Completing the square for Li₂H₆¹¹⁺ as a bicapped trigonal antiprism

Nuclei 1–3 (charge 1) are at height z = 0.2, 0.3 from the z axis, at azimuths 0°, 120° and 240°; nuclei 4–6 (charge 1) are at height z = −0.2, 0.3 from the z axis, at azimuths 60°, 180° and 300°; nucleus 7 (charge 3) is at (0,0,0.7); nucleus 8 (charge 3) is at (0,0,−0.7). They are held fixed. An electron in ℝ³, at distances r₁, …, r₈ from them, has H = −½Δ − 1/r₁ − … − 1/r₆ − 3/r₇ − 3/r₈ in atomic units. We bound its ground energy E from below by an inequality that holds point by point.

Bounds are rounded outwards (lower ones down, upper ones up), and the proved floor on W also leaves a small margin. Gaps, and the percentages of them closed, come from the printed numbers.

For any real vector field F, ‖∇ψ + Fψ‖² ≥ 0 shows that E is at least the infimum of W = V + ½div F − ½|F|², V being H's potential. With unit vectors uᵢ pointing away from the nuclei, div uᵢ = 2/rᵢ. So F = u₁ + u₂ + u₃ + u₄ + u₅ + u₆ + 3u₇ + 3u₈ cancels V exactly, but reaches |F| = 12 far away and proves only E ≥ −72.

The point group D₃d makes the sites within {1–6} and {7,8} equivalent. The distances are
site | to 1 | to 2 | to 3 | to 4 | to 5 | to 6 | to 7 | to 8
1 | 0 | 0.520 | 0.520 | 0.5 | 0.721 | 0.5 | 0.583 | 0.949
7 | 0.583 | 0.583 | 0.583 | 0.949 | 0.949 | 0.949 | 0 | 1.4

Keep those cusps but let F = Σ fᵢuᵢ weaken with tᵢ = rᵢ/(rᵢ + 0.5). Then V + ½div F = Σ [(fᵢ − Zᵢ)/rᵢ + ½uᵢ·∇fᵢ], Zᵢ being the charges. Tuning the coefficients, and then searching among round ones nearby, gives
f₁ = 1 − 3.1t₁ − 3.3t₁² + 0.4t₁(t₂+t₃) + t₁(t₄+t₆) + 0.4t₁t₅ + 4.6t₁t₇ − 1.2t₁t₈,
f₇ = 3 + 0.1t₇ − 6.1t₇² + 0.7t₇(t₁+t₂+t₃) − 0.1t₇(t₄+t₅+t₆) + 0.3t₇t₈,
and the others by symmetry. Far away every t is 1, so Σ fᵢ = 6×1.2 + 2×(−0.9) = 5.4 and W = −14.58. At some nearer points, in floating point, with W from the two rounded columns before it:
point | all tᵢ | all fᵢ | V + ½div F | ½F² | W
centroid | 0.42 0.42 0.42 0.42 0.42 0.42 0.58 0.58 | 0.51 0.51 0.51 0.51 0.51 0.51 1.52 1.52 | −17.987 | 0.000 | −17.987
midway 1–4 | 0.33 0.47 0.54 0.33 0.54 0.47 0.60 0.60 | 0.75 0.43 0.27 0.75 0.27 0.43 1.46 1.46 | −15.556 | 1.998 | −17.554
midway 1–2 | 0.34 0.34 0.47 0.46 0.53 0.53 0.51 0.65 | 0.62 0.62 0.26 0.56 0.40 0.40 1.89 1.23 | −16.941 | 0.870 | −17.811
midway 1–7 | 0.37 0.48 0.48 0.58 0.61 0.58 0.37 0.70 | 0.39 −0.003 −0.003 0.58 0.53 0.58 2.57 0.95 | −16.130 | 1.351 | −17.481
midway 1–8 | 0.49 0.55 0.55 0.35 0.48 0.35 0.66 0.49 | 0.54 0.41 0.41 0.58 0.21 0.58 1.17 2.02 | −16.815 | 0.992 | −17.807
At a nucleus W stays finite, but can depend on the direction of approach: −15.89 ± 1.00 at 1 and −15.90 ± 2.06 at 7. The lowest value that a search finds is −18.088, at the distances 0.67, 0.67, 0.17, 0.88, 0.59, 0.59, 0.66, 1.0 from the nuclei. Points prove nothing between them, so interval arithmetic covers space, up to symmetry, with about 80000 boxes, and proves W ≥ −18.1 in all of them and beyond. Hence E ≥ −18.1.

W is concave in the coefficients, so tuning them is a convex problem. The proved floors below come from unrounded coefficients, tuned with a penalty on their size and a margin far away to spare boxes; the last column is the optimum without those, on sample points and uncertified. If ten million boxes give no proof, the penalty is raised, and the table counts only the last try. Gaps are measured from the top of −17.6655 ≤ E ≤ −17.6578, which 17 Sturmian shells give in 5.5 s.
terms in fᵢ | coefficients | E ≥ | gap/(−E) | boxes | time | optimum
tᵢ | 2 | −23.4 | 33% | 3000 | 0.5 s | −23.3
up to tᵢ² | 4 | −21.5 | 22% | 5000 | 0.5 s | −21.4
up to tᵢ⁴ | 8 | −19.4 | 9.9% | 3000000 | 10 s | −19.3
up to tᵢ², tᵢtⱼ | 12 | −17.92 | 1.5% | 1000000 | 20 s | −17.89
up to tᵢ³, tᵢtⱼ | 14 | −17.744 | 0.49% | 5000000 | 73 s | −17.741
up to tᵢ⁴, tᵢtⱼ, tᵢ²tⱼ, tᵢtⱼ² | 32 | −17.714 | 0.32% | 10000000 | 104 s | −17.683

From the optimum −21.4, two more powers of tᵢ close 56% of the gap, and the products tᵢtⱼ instead close 94%. Leaving out one product and its symmetric partners lowers the optimum −17.89 to −18.11 for t₁t₇ (0.583 apart), −18.02 for t₁t₄ (0.5 apart) and −17.99 for t₁t₈ (0.949 apart), but widens the fourth row's optimal gap by under a fifth for t₁t₂ (0.520 apart), t₁t₅ (0.721 apart) or t₇t₈ (1.4 apart).